Energy bounds for the spin-½ transverse-field Ising chain with bonds from the substitution A → AB, B → AABA

An infinite chain has spins Sₙ of length ½ (ħ = 1). A bond of type A adds −SˣₙSˣₙ₊₁ to H, and one of type B adds −0.5 SˣₙSˣₙ₊₁. Each site adds −0.75 Sᶻₙ. The letters are those of the infinite word that A → AB, B → AABA generates. Bound the ground-state energy per site, e.

Bounds are rounded outwards (lower ones down, upper ones up). Gaps come from the printed bounds.

The word begins ABAABAABABAABAABABAABAAB. The letter counts transform by [[1, 3], [1, 1]], with leading eigenvalue 1 + √3, so A and B have frequencies (3 − √3)/2 and (−1 + √3)/2. Counting longer words in the substituted ones gives theirs likewise. Share each term equally among the windows of three spins that hold it. H is the sum of the windows' operators, so e is at least the mean of their lowest levels.

bonds | frequency | operator | lowest level
AA | 2 − √3 | −0.5 Sˣ₁Sˣ₂ − 0.5 Sˣ₂Sˣ₃ − 0.25 Sᶻ₁ − 0.25 Sᶻ₂ − 0.25 Sᶻ₃ | −0.4367
AB | (−1 + √3)/2 | −0.5 Sˣ₁Sˣ₂ − 0.25 Sˣ₂Sˣ₃ − 0.25 Sᶻ₁ − 0.25 Sᶻ₂ − 0.25 Sᶻ₃ | −0.4130
BA | (−1 + √3)/2 | −0.25 Sˣ₁Sˣ₂ − 0.5 Sˣ₂Sˣ₃ − 0.25 Sᶻ₁ − 0.25 Sᶻ₂ − 0.25 Sᶻ₃ | −0.4130

So e ≥ −0.4194.

On four spins equal shares give −0.4151. Shares may depend on the word, if they still add up along the chain. These optimized and rounded ones do better:

bonds | frequency | operator | lowest level
AAB | 2 − √3 | −0.28 Sˣ₁Sˣ₂ − 0.64 Sˣ₂Sˣ₃ − 0.2 Sˣ₃Sˣ₄ − 0.08 Sᶻ₁ − 0.38 Sᶻ₂ − 0.56 Sᶻ₃ − 0.01 Sᶻ₄ | −0.5588
ABA | (−1 + √3)/2 | −0.08 Sˣ₁Sˣ₂ − 0.1 Sˣ₂Sˣ₃ − 0.08 Sˣ₃Sˣ₄ − 0.12 Sᶻ₂ − 0.12 Sᶻ₃ − 0.01 Sᶻ₄ | −0.1347
BAA | 2 − √3 | −0.2 Sˣ₁Sˣ₂ − 0.64 Sˣ₂Sˣ₃ − 0.28 Sˣ₃Sˣ₄ − 0.54 Sᶻ₂ − 0.36 Sᶻ₃ − 0.07 Sᶻ₄ | −0.5317
BAB | (−5 + 3√3)/2 | −0.2 Sˣ₁Sˣ₂ − 0.84 Sˣ₂Sˣ₃ − 0.2 Sˣ₃Sˣ₄ − 0.62 Sᶻ₂ − 0.62 Sᶻ₃ − 0.01 Sᶻ₄ | −0.6710

So e ≥ −0.4074.

From above, cut the chain into blocks in symmetrized ground states, so that cut bonds average to zero. For example, open blocks have ground energies −0.791 for A, −0.760 for B, −1.594 for AAB, −1.593 for ABA and −1.562 for BAB. Optimized cuts give e ≤ −0.391 for blocks of up to 2 spins, −0.4012 for 4, −0.4033 for 6, −0.4039 for 8, −0.4041 for 10, −0.4044 for 12 and −0.4046 for 14. With up to six, the main blocks are AABAA (50.9% of the spins), AABA (24.5%) and ABAA (24.5%), which as rounded add up to 99.9%. After 7 substitutions A and B become blocks of 896 and 1552 spins that tile the chain with the frequencies of A and B. On them, matrix-product states of bond dimension 16 have energies of at most −363.33 and −629.32, so the mean energy over the mean length gives e ≤ −0.40549.

In the optimized lower bounds below, each window may pass to the next any operator on their common spins, which can beat the shares printed above. A gap is the distance to −0.40549, as a fraction of |e| ≈ 0.40549.

spins | words | equal shares | gap | optimized | gap | time
3 | 3 | −0.4194 | 3.4% | −0.4114 | 1.5% | 0.1 s
4 | 4 | −0.4151 | 2.4% | −0.4071 | 0.40% | 0.2 s
5 | 5 | −0.4128 | 1.8% | −0.40612 | 0.16% | 0.2 s
6 | 6 | −0.4114 | 1.5% | −0.40575 | 0.064% | 1 s

Hence −0.40575 ≤ e ≤ −0.40549. The lower bound comes from the optimized windows of six spins in this table, by a separate certificate that is not printed.